The best shape of cluster for the site-dependent Hubbard model on the Kekulé honeycomb lattice at n = 3/4

Spin-½ electrons move on an infinite two-dimensional lattice with sites A, B, C, D, E and F in each cell. Each cell's bonds, with the far end's cell offset in brackets, are of two types:
  α (in hexagons): A–B, A–F, B–C, C–D, D–E, E–F, with t = 1
  β (between hexagons): A–D(1,0), B–E(0,1), F–C(1,−1), with t = 0.7
Each site has three bonds.

  H = −Σ_bonds t T_ij + Σ_sites U d_i,

with T_ij = Σ_σ (c†_iσ c_jσ + h.c.), n_i = n_i↑ + n_i↓ and d_i = n_i↑ n_i↓. Here U = 4 on A, C and E; U = −4 on B, D and F. There are n = 3/4 electrons per site, or 9/2 per cell, and e is the ground-state energy per site.

Which of these clusters of five sites gives the highest lower bound on e? Sites are named by position, so B10 is site B of cell (1,0).
  (a) B00 A01 E01 F01 D11
  (b) A01 B01 F01 E02 C10
  (c) A00 B00 F00 E01 D10
  (d) A00 B00 E01 F01 D10
  (e) A00 B00 C00 D00 D10
  (f) A01 B01 C01 F01 C10
  (g) A00 B00 C00 D00 E01
  (h) A00 B00 C00 F00 D10
  (i) A00 B00 C00 D01 E01

Bounds are rounded outwards (lower ones down, upper ones up). Gaps come from the printed numbers.

Averaging a ground state over the lattice's symmetries keeps its energy and gives equivalent terms equal means. The equivalent sites are A ~ C ~ E and B ~ D ~ F. So if a cluster operator h has the same total coefficient, for each type of term, as one cell of H − μ Σ n_i, then 6e − 4.5μ = ⟨h⟩, which is at least the lowest level λ of h over all sectors of particle number and Sᶻ. Each bound has its own best μ, and a cluster's means refer to a mixture of the lowest states of h with the right density. A cell has six α bonds and three β bonds, so with the sites numbered as listed, equal weights are:
cluster | bonds | shape | weight of a bond (α, β) | of a site (A, B)
(a) | α 24 34, β 13 25 | path | 3, 3/2 | 3/2, 1
(b) | α 12 13, β 24 35 | path | 3, 3/2 | 1, 3/2
(c) | α 12 13, β 15 24 | tree | 3, 3/2 | 3/2, 1
(d) | α 12 34, β 15 23 | path | 3, 3/2 | 3/2, 1
(e) | α 12 23 34, β 15 | path | 2, 3 | 3/2, 1
(f) | α 12 14 23, β 45 | path | 2, 3 | 1, 3/2
(g) | α 12 23 34, β 25 | tree | 2, 3 | 1, 3/2
(h) | α 12 14 23, β 15 | tree | 2, 3 | 3/2, 1
(i) | α 12 23 45, β 25 | tree | 2, 3 | 1, 3/2

Upper bounds come from trial states. Uncorrelated sites, filled at random so as to minimize just the on-site terms, have energy −1.5. A BCS state (on-site pair amplitudes up to 0.38) gives e ≤ −1.9170. Separate strips holding 8/9 of the bonds, in matrix-product states of bond dimension 50, give e ≤ −1.9051. A gap is the distance from a lower bound to −1.9170, relative to the energy −1.5 + 1.9170 = 0.4170 gained over the uncorrelated sites.

Each bound is at its best μ. N lists the particle numbers in one optimal mixture, with uncertified probabilities.
cluster | equal weights | optimized weights | gap | N | seconds
(a) | −2.3898 | −2.1812 | 63% | 4 (0.90), 6 (0.10) | 0.1
(b) | −2.3575 | −2.1651 | 59% | 2 (0.37), 4 (0.63) | <0.1
(c) | −2.3551 | −2.0592 | 34% | 4 (0.79), 5 (0.19), 6 (0.02) | 0.1
(d) | −2.4692 | −2.2380 | 77% | 4 (0.84), 5 (0.12), 6 (0.04) | 0.2
(e) | −2.2071 | −2.1660 | 60% | 4 (0.90), 6 (0.10) | 0.1
(f) | −2.2604 | −2.1851 | 64% | 2 (0.308), 3 (0.107), 4 (0.585) | 0.1
(g) | −2.2961 | −2.1546 | 57% | 2 (0.33), 3 (0.07), 4 (0.60) | 0.1
(h) | −2.2164 | −2.0475 | 31% | 4 (0.82), 5 (0.13), 6 (0.05) | 0.1
(i) | −2.2945 | −2.1834 | 64% | 2 (0.34), 3 (0.04), 4 (0.62) | 0.1

Cluster (h) is best after optimization, while with equal weights (e) is best. Reweighting helps (c) most, by 0.2959.

The weights of (d), at μ = −2.69, round to
  h = −3.33 T_12 − 2.67 T_34 − 0.57 T_15 − 1.53 T_23 + 6.99 d_1 + 5.01 d_3 − 9.27 d_2 − 2.83 d_4 + 0.1 d_5 + 3.65 n_1 + 4.42 n_3 + 5.82 n_2 + 2.33 n_4 − 0.08 n_5.
With 0, 1, 2, … electrons the lowest levels are about 0.00, −0.28, −1.13, −1.24, −1.323, −1.320, −1.324, 4.07, 10.48, 20.78, 32.28. The proved minimum gives e ≥ [−1.3238 − 2.69 × 4.5]/6 ≥ −2.2382. A separate certificate, not shown, has less rounded coefficients, and its own minimum over all particle numbers gives −2.2380.

The weights of (c), at μ = −2.31, round to
  h = −3.41 T_12 − 2.59 T_13 − 1.5 T_15 − 0.6 T_24 + 10.45 d_1 + 1.55 d_4 − 8.73 d_2 − 3.07 d_3 − 0.2 d_5 + 6.94 n_1 − 0.01 n_4 + 4.97 n_2 + 1.8 n_3 + 0.16 n_5.
The levels are about 0.00, −0.69, −1.86, −1.938, −1.960, −1.959, −1.957, −1.80, −0.19, 9.34, 27.72. The proved minimum gives e ≥ [−1.9604 − 2.31 × 4.5]/6 ≥ −2.0593. A separate certificate with less rounded coefficients gives −2.0592.

For (h), at μ = −2.29, h is the sum over rows of the coefficient times the average of the operators.
operators | equal share | mean at equal shares (uncertified) | optimized coefficient, rounded
T_ij on α bonds, total −6:
  T_12 | 1/3 | 0.85 | −3.11
  T_14 | 1/3 | 0.72 | −2.05
  T_23 | 1/3 | 1.10 | −0.84
d_i on A, C and E, total 12:
  d_1 | 1/2 | 0.03 | 9.27
  d_3 | 1/2 | 0.01 | 2.73
d_i on B, D and F, total −12:
  d_2 | 1/3 | 0.70 | −9.01
  d_4 | 1/3 | 0.35 | −1.42
  d_5 | 1/3 | 0.51 | −1.57
n_i on A, C and E, total 6.87:
  n_1 | 1/2 | 0.37 | 6.87
  n_3 | 1/2 | 0.19 | 0
n_i on B, D and F, total 6.87:
  n_2 | 1/3 | 1.66 | 5.09
  n_4 | 1/3 | 0.83 | 0.85
  n_5 | 1/3 | 1.18 | 0.93
The terms that leave no choice add −2.1 T_15.
The levels are about 0.00, −0.68, −1.84, −1.958, −1.980, −1.976, −1.984, −1.69, 1.14, 10.39, 27.48. The proved minimum gives e ≥ [−1.9836 − 2.29 × 4.5]/6 = −2.0481. A separate certificate with less rounded coefficients gives −2.0475. Equal weights let ⟨n_2⟩ exceed ⟨n_4⟩ by 0.83, and the optimum brings both to about 1.24.

The gap 0.1305 of (h) splits among the terms of H by the difference of their uncertified means:
term | coefficient per site | mean in the bound | in the best trial state | part of the gap
T_ij on α bonds | −1 | 0.739 | 0.605 | 0.134
T_ij on β bonds | −0.35 | 0.745 | 0.427 | 0.111
d_i on A, C and E | 2 | 0.011 | 0.008 | −0.006
d_i on B, D and F | −2 | 0.535 | 0.589 | −0.108

Two shapes can share H, each adding its own λ. Pairing (h) with (a), (b), (c), (d), (e), (f), (g) or (i) gains nothing at this precision.

Result: −2.0475 ≤ e ≤ −1.9170, a gap of 31%. The lower bound comes from the separate certificate for cluster (h).

With U set to zero, the optimized bounds become (a) −1.6844, (b) −1.6844, (c) −1.5279, (d) −1.7536, (e) −1.6877, (f) −1.6877, (g) −1.5066, (h) −1.5066 and (i) −1.5279, so now (g) and (h) tie for best.